A lower bound on the ¹D energy of Ca¹⁶⁺, starting from three moments of the distance between electrons

In Ca¹⁶⁺, N = 4 electrons move around a fixed nucleus of charge Z = 20. In atomic units their nonrelativistic Hamiltonian is H = Σ h_i + Σ 1/r_ij, with h = −½∇² − Z/r and the second sum over the 6 pairs. We bound E, the lowest energy with total spin S = 0, orbital angular momentum L = 2 and even parity, in the continuum and not just in a basis set. H conserves those and the z components of S and L, so we fix them all. States and levels of H always mean those of this sector. Working is shown rounded, but the final bounds have been verified in interval arithmetic from the exact integrals. Bounds on E are rounded outwards, and the windows between them come from the printed numbers. Some other working uses unrounded values, so its last digits may not match, and a number printed as zero may only be small.

Shells and pairs
The levels of h are −Z²/2n², which is −200 for the K shell (1s) and −50 for the L shell (2s and 2p). Call everything orthogonal to them external, or X. There h ≥ −Z²/18 = −22.22. The lowest occupation of the shells is K²L², with a one-electron energy of −(5/4)Z² = −500. Its only ¹D term comes from the configuration 1s² 2p².

The mean of any function of r₁₂ in a pair state is a combination of the direct and exchange radial integrals F^k and G^k of its k-th Legendre component. For Z = 1 these are:
integral | r₁₂ | 1/r₁₂ | 1/r₁₂²
F⁰(1s,1s) | 35/16 | 5/8 | 2/3
F⁰(1s,2s) | 1007/162 | 17/81 | 0.09007
G⁰(1s,2s) | −896/19683 | 16/729 | 512/10935
F⁰(1s,2p) | 2549/486 | 59/243 | 0.08833
G¹(1s,2p) | −896/2187 | 112/2187 | 256/3645
F⁰(2p,2p) | 1815/256 | 93/512 | 11/210
F²(2p,2p) | −165/256 | 45/512 | 2/21

They scale as 1/Z, Z and Z². Here are the pair states at Z = 20, with the mean number of pairs that the ¹D term has in each.
pair | number | integrals | ⟨r₁₂⟩ | ⟨1/r₁₂⟩ | ⟨1/r₁₂²⟩
1s² ¹S | 1 | F⁰ | 0.1094 | 12.50 | 266.7
1s2s ¹S | 0 | F⁰ + G⁰ | 0.3085 | 4.636 | 54.76
1s2s ³S | 0 | F⁰ − G⁰ | 0.3131 | 3.759 | 17.30
1s2p ¹P° | 1 | F⁰ + (1/3)G¹ | 0.2554 | 5.197 | 44.70
1s2p ³P° | 3 | F⁰ − (1/3)G¹ | 0.2691 | 4.515 | 25.97
2p² ¹D | 1 | F⁰ + (1/25)F² | 0.3532 | 3.703 | 22.48

The upper bound
Summed over the pairs, the repulsion is 12.50 + 5.197 + 3·4.515 + 3.703 = 34.94, so the hydrogenic state has the energy −465.06. With Z − q in place of Z in its orbitals, it has −(5/4)(Z² − q²) + 1.747(Z − q). That is least at q = 0.699, and gives E ≤ −465.66. Hydrogenic orbitals with the separate charges 19.6 for 1s and 18 for 2p give E ≤ −466.20.

A first lower bound
Bazley's inequality says that 1/r₁₂ ≥ Π(Π r₁₂ Π)⁻¹Π for any projector Π on pair states. For each pair we may choose Π according to where the other electrons are, since that commutes with everything that acts on the pair. Take Π to project on the KK, KL or LL pair states, whichever makes the number of K electrons 2. The resulting Hamiltonian conserves the occupation of the shells. With two K electrons, each pair within the K and L shells keeps a repulsion of 1/⟨r₁₂⟩. All other pairs keep nothing.

In K²L² the repulsion kept is 9.143 + 3.915 + 3·3.716 + 2.831 = 27.04, which gives an energy of −472.96. In K²LX, the K and L electrons must have spin 1/2. Of such terms, 1s² 2s ²S keeps the least repulsion, 9.143 + (1/2)·3.241 + (3/2)·3.194 = 15.55. In the same way, each other occupation that occurs in the sector has a floor under its energy.
occupation | one-electron energy ≥ | lowest term | repulsion kept | floor
K²LX | −472.22 | 1s² 2s ²S | 15.55 | −456.67
K²X² | −444.44 | 1s² ¹S | 9.14 | −435.30
KL³ | −350.00 | – | 0 | −350.00
KL²X | −322.22 | – | 0 | −322.22
KLX² | −294.44 | – | 0 | −294.44
L⁴ | −200.00 | – | 0 | −200.00
L³X | −172.22 | – | 0 | −172.22
L²X² | −144.44 | – | 0 | −144.44
Of the remaining occupations that symmetry doesn't rule out, KX³ has the lowest floor, −266.67.
Every floor is higher, so E ≥ −472.97.

Spending the spare energy
The other occupations have energy to spare, and we can trade it for more repulsion in the lowest one. Write V = 1/r₁₂, W = Π(Π r₁₂ Π)⁻¹Π and Q = 1 − Π. Bazley's inequality loses Δ = ΠVΠ − W. For any operator Y, expanding (1 − r₁₂Y)†V(1 − r₁₂Y) ≥ 0 gives V ≥ Y + Y† − Y†r₁₂Y. With Y = (1 − τ)W + τVΠ, that is V ≥ ΠVΠ − (1 − τ)²Δ + τ(QVΠ + ΠVQ). The last term takes the pair out of Π, and we remove it by completing a square with any κ > 0:
V ≥ ΠVΠ − (1 − τ)²Δ − τ²σ²/κ − κQ, where σ² = ΠV²Π − (ΠVΠ)².
The best τ is Δκ/(Δκ + σ²), which recovers τΔ. In return, a pair that is outside Π now attracts with strength κ. We use this only where the other electrons' shells are those of K²L² less a pair in Π, with its own κ and τ for KK, KL and LL pairs, and keep Bazley's inequality elsewhere.

For example, 1s2p ³P° has Δ = 4.515 − 1/0.2691 = 0.798 and σ² = 25.97 − 4.515² = 5.59. For small κ a class of pairs recovers about κΔ²/σ². Q can be divided as well. Let a pair with both electrons external pay κ′ in place of κ. If σ′² is the share of σ² that comes from such states, then σ²/κ becomes (σ² − σ′²)/κ + σ′²/κ′. Finding σ′² takes further exact integrals, beyond the three moments. Summed over the pairs:
pairs | Δ | σ² | σ′² | Δ²/σ²
KK | 3.36 | 110 | 76.6 | 0.10
KL | 3.68 | 34.4 | 12.8 | 0.39
LL | 0.872 | 8.76 | 5.14 | 0.087

Each other occupation pays for every pair whose removal leaves the same shells as removing a pair from K²L². Its spare energy, the height of its floor above −472.96, has to cover both that payment and the gain in the bound.
occupation | spare energy | payment
K²LX | 16.29 | 2κ_KL + κ_LL
K²X² | 37.66 | κ′_LL
KL³ | 123.0 | 3κ_KK + 3κ_KL
KL²X | 150.7 | κ_KK + 2κ_KL
KLX² | 178.5 | κ′_KL
L⁴ | 273.0 | 6κ_KK
L³X | 300.7 | 3κ_KK
L²X² | 328.5 | κ′_KK

The occupation with the least to spare for each payment is K²LX. A unit of its spare energy buys at first 0.39/2 = 0.20 from KL pairs or 0.087 from LL pairs, if κ′ = κ. It pays nothing for KK pairs, so only the other occupations limit κ_KK. We optimize the prices in several forms, to two digits, and note which occupation has the least left over.
form | κ_KK | κ_KL | κ_LL | κ′_KK | κ′_KL | κ′_LL | least left over | gain
all equal | 4.7 | 4.7 | 4.7 | 4.7 | 4.7 | 4.7 | K²LX | 1.93
only KK pairs | 40 | 0 | 0 | 40 | 0 | 0 | KL³ | 1.84
only KK and KL pairs | 33 | 6.5 | 0 | 33 | 6.5 | 0 | K²LX | 3.19
only KK and LL pairs | 40 | 0 | 13 | 40 | 0 | 13 | KL³ | 2.33
κ′ = κ in each class | 34 | 5.7 | 1.6 | 34 | 5.7 | 1.6 | K²LX | 3.22
all free | 34 | 4.9 | 2.1 | 320 | 170 | 33 | K²LX | 4.39

The proof
KK pairs: σ²/κ is 33.8/34 + 76.6/320 = 1.23, so take τ = 0.73 ≈ 3.36/(3.36 + 1.23). The loss is 0.27²·3.36 + 0.73²·1.23 = 0.902.
KL pairs: σ²/κ is 21.6/4.9 + 12.8/170 = 4.49, so take τ = 0.45 ≈ 3.68/(3.68 + 4.49). The loss is 0.55²·3.68 + 0.45²·4.49 = 2.02.
LL pairs: σ²/κ is 3.63/2.1 + 5.14/33 = 1.88, so take τ = 0.32 ≈ 0.872/(0.872 + 1.88). The loss is 0.68²·0.872 + 0.32²·1.88 = 0.596.
So K²L² keeps a repulsion of 34.94 − 3.51 = 31.43, for an energy of −468.57. After paying, the lowest other floors are −456.67 − 2·4.9 − 2.1 = −468.57 for K²LX, −435.30 − 33 = −468.30 for K²X² and −350.00 − 3·34 − 3·4.9 = −466.70 for KL³.

Result
−468.58 ≤ E ≤ −466.20. The window of 2.38 is 6.8% of the hydrogenic state's repulsion, where Bazley's inequality alone left 6.77. For comparison, we try the hydrogenic states of four other terms, each at its best q. Only 1s² 2s² with 1s² 2p² ¹S comes out below our window. It has a repulsion of 1.559Z, so with q = 0.624 its energy is at most −469.30. That proves that the lowest ¹D state lies at least 0.72 above the lowest ¹S state.